Ten spin-½ bosons on Haldane's sphere at 2l = 5 with Coulomb repulsion, total spin 0

N = 10 spin-½ bosons share the 6 orbitals of one Landau level on a sphere, a finite shell with l = 5/2. That is the value 2l = (1/2) N of the bosonic integer Hall ν = 2 state. With n_m the number of pairs of angular momentum 2l − m (spin triplets for even m, singlets otherwise), and Haldane's pseudopotentials V_m as coefficients,
H = 1.0451 n₀ + 0.5475 n₁ + 0.4322 n₂ + 0.3814 n₃ + 0.3559 n₄ + 0.345 n₅.
These are the rounded values for 1/r (in units of e²/εℓ) in the n = 0 Landau level, with r the chord in magnetic lengths ℓ and radius √(5/2). There is no neutralizing background. Bound the lowest energy E with total spin S = 0.

Bounds are rounded outwards (lower ones down, upper ones up), and the certificate's constant down. Gaps come from the printed numbers.

The 6 numbers n_m ≥ 0 sum to 45, of which S(S + 1)/2 + 3N(N − 2)/8 = 30 are triplets. Spread evenly over the pair states they give 29.45, the mean energy of all 5,292 states with S = S_z = 0. The best S = 0 vector in 3,656 occupation states (80 ms) gives E ≤ 25.31. Gaps to the upper bound are given as shares of the 4.14 gained below that mean.

Minimizing ⟨H⟩ over mean n_m, under conditions that every state obeys, bounds E from below. The rank-k density multipole has the square G_k = 10 + 2 Σ R_k(m) n_m ≥ 0, where the 6j symbol in R_k(m) = 6(−1)^m{5/2 5/2 5−m; 5/2 5/2 k} makes it a polynomial in x = (5 − m)(6 − m)/17.5 − 1: R₁ = x, R₂ = (105 x² + 6 x − 35)/64. The spin density gives G′_k = 30 + 2 (Σ_triplet − 3 Σ_singlet) R_k n_m ≥ 0.
With G₁ alone, the minimum 22.54 has n₀ = 20/9, n₁ = 15 and n₂ = 250/9, where R₁ ≈ 0.714, 0.143, −0.314 and G₁ = 0.
With G₁ and G₂ alone, the minimum 24.86 has n₀ ≈ 7.12, n₁ = 15, n₂ = 380/27 and n₄ = 185/21, where R₂ ≈ 0.357, −0.500, −0.414, 0.657 and G₁ = G₂ = 0.
Each row gives the bound, and the multipole that its minimum violates most (relative to its constant term), both from unrounded n_m.
conditions | E ≥ | gap | worst multipole | time
G_k, k ≤ 1 | 22.54 | 67% | G₂ = −26 | <1 ms
G_k, k ≤ 2 | 24.86 | 11% | all ≥ 0 | <1 ms
all G_k, G′_k | 24.86 | 11% | all ≥ 0 | <1 ms
Onsager's choice, subtracting the potential's own multipole expansion, gives 24.61 (gap 17%).

A rounded certificate for the full linear program subtracts
0.232 G₁ + 0.088 G₂ + 0.082 (triplets − 30)
from H, leaving the constant −0.7400 and pair energies ≥ 0.5688. So E ≥ 45·0.5688 − 0.7400 ≥ 24.85. The best trial state's excess of 0.46 over that sits, by unrounded values, in G₂ (45%), n₃ (43%) and n₅ (10%), with the other 2% in smaller terms. The unrounded certificate, which isn't printed, proves the stronger 24.86.

In all, 24.86 ≤ E ≤ 25.31, with the lower bound from the unrounded certificate.

The mean n_m at each optimum, and the structure factor from all the unrounded n_m (uncertified):
m | x | spread evenly | linear program | best trial
0 | 0.71 | 15.71 | 7.12 | 8.35
1 | 0.14 | 9.00 | 15.00 | 12.39
2 | −0.31 | 10.00 | 14.07 | 14.67
3 | −0.66 | 5.00 | 0 | 1.94
4 | −0.89 | 4.29 | 8.81 | 6.98
5 | −1.00 | 1.00 | 0 | 0.67
G_k/10 for k = 1, …, 5, linear program: 0, 0, 0.32, 1.56, 2.53.
Best trial: 0.00, 0.23, 0.77, 1.69, 2.02.

The same conditions, spin by spin:
S | E ≥ | E ≤
0 | 24.86 | 25.31
1 | 24.94 | 25.62
2 | 25.11 | 25.78
3 | 25.35 | 25.91
4 | 25.68 | 26.27
5 | 26.09 | 26.88
The ground state must have S = 0, 1 or 2. A Zeeman term −B S_z forces S = 5 when B > 1.20, and can't when 0 ≤ B < 0.15.